Randomly cut springs in a harmonic zigzag chain: the zero-point energy

Atoms of mass 1 on the infinite zigzag chain (short bonds join i to i + 1, and long bonds i to i + 2) have one displacement x each. A site has 2 short bonds and 2 long bonds. A bond costs ½K(x_i − x_j)², with K = 10 (short) and 1 (long). Independently, with probability 3/4, each long bond is removed.
Bound the quantum ground-state energy per atom, e, with ħ = 1.

Bounds and ranges, including those in percent, are rounded outwards (lower ends down, upper ends up). Gaps and other percentages come from the printed bounds.

Let ξ = 1 or 0 be the factor on a long bond's stiffness, so that ξ_k = ⟨ξᵏ⟩ = 1/4 for every k ≥ 1. With D the force-constant matrix in mass-weighted coordinates, e = ½ tr √D per atom. This is 2.140210 to 2.140338 if every ξ = 1, and 2.013068 to 2.013220 if every ξ = 0. It is jointly concave in the ξ's and, as a trace norm, jointly convex in their square roots. By Jensen's inequality, the uniform crystal with ξ = 1/4 gives e ≤ 2.04629, and that with ξ = 1/16 = ⟨√ξ⟩² gives e ≥ 2.02142. Raising one ξ lowers D^(−1/2), and with it the slope of e in any other, so e is also concave in the probability. Two pure domains thus give e ≥ 1/4 × 2.140210 + 3/4 × 2.013068 ≥ 2.04485.

At most μ₀ = 1 mode per atom can have ω > 0. The moments μ_k = tr Dᵏ per atom are sums over closed walks on the springs. Staying on one has the weight K(1/m_i + 1/m_j), and stepping to another at the same atom ±K/m. Using one long bond j times brings a factor ξ_j:
μ₁ = 20 + 2ξ₁ = 41/2
μ₂ = 600 + 80ξ₁ + 4ξ₂ + 2ξ₁² = 4969/8
μ₃ = 20000 + 3000ξ₁ + 240ξ₂ + 120ξ₁² + 8ξ₃ + 12ξ₁ξ₂ = 83281/4
μ₄ = 700000 + 112000ξ₁ + 11200ξ₂ + 5600ξ₁² + 640ξ₃ + 960ξ₁ξ₂ + 16ξ₄ + 32ξ₁ξ₃ + 18ξ₂² + 4ξ₁²ξ₂ = 11702035/16

Now 2e sums ω over the modes, and μ_k sums ω²ᵏ. By Hölder's inequality, e ≤ ½√(μ₀μ₁) ≤ 2.2639 and e ≥ ½√(μ₁³/μ₂) ≥ 1.8621. Polynomials that are nonnegative for ω ≥ 0 and have no odd power beyond ω, summed over the modes, do better:
(ω − 3)²(ω − 6)²(ω² + 18ω + 99) = ω⁶ − 108ω⁴ + 6075ω² − 26244ω + 32076 ≥ 0, so 52488e ≤ 32076μ₀ + 6075μ₁ − 108μ₂ + μ₃, or e ≤ 2.1025.
ω(ω − 4)²(ω − 6)²(31ω³ + 620ω² + 4444ω + 12000) = 31ω⁸ − 3368ω⁶ + 137968ω⁴ − 3200256ω² + 6912000ω ≥ 0, so 13824000e ≥ 3200256μ₁ − 137968μ₂ + 3368μ₃ − 31μ₄, or e ≥ 1.9791.

Such polynomials with n double roots need the moments up to μ_2n, and the best roots are Gauss nodes. The moments are exact, from an expansion in the fluctuations of ξ with the listed number of terms.
n | μ_2n/μ_(2n−1) | terms | e ≥ | e ≤ | gap/upper bound | seconds from n − 1 to n
2 | 35.1 | 36 | 1.980 | 2.097 | 5.6% | 0.003
3 | 36.7 | 130 | 2.012 | 2.068 | 2.7% | 0.004
4 | 37.5 | 444 | 2.025 | 2.058 | 1.6% | 0.006
5 | 38.0 | 1438 | 2.0321 | 2.0534 | 1.0% | 0.01
6 | 38.4 | 4320 | 2.0358 | 2.0510 | 0.74% | 0.02
8 | 38.8 | 36010 | 2.0398 | 2.0485 | 0.42% | 0.2
10 | 39.0 | 282028 | 2.0417 | 2.0474 | 0.28% | 2
12 | 39.2 | 2125800 | 2.04280 | 2.04674 | 0.19% | 17
The moments haven't caught up with the lower and upper bounds from uniform crystals, and 2.04485 ≤ e ≤ 2.04629.

The random mixture lies at most 0.071% above two pure domains. At other probabilities, with n = 11 or the domains for the lower bound:
probability | μ₁ | μ₂ | e ≥ | e ≤ | excess over domains
0.1 | 21.8 | 677.22 | 2.12749 (domains) | 2.12927 | at most 0.084%
0.25 | 21.5 | 664.125 | 2.10842 (domains) | 2.11044 | at most 0.096%
0.5 | 21 | 642.5 | 2.07663 (domains) | 2.07885 | at most 0.11%
0.9 | 20.2 | 608.42 | 2.02578 (domains) | 2.02776 | at most 0.098%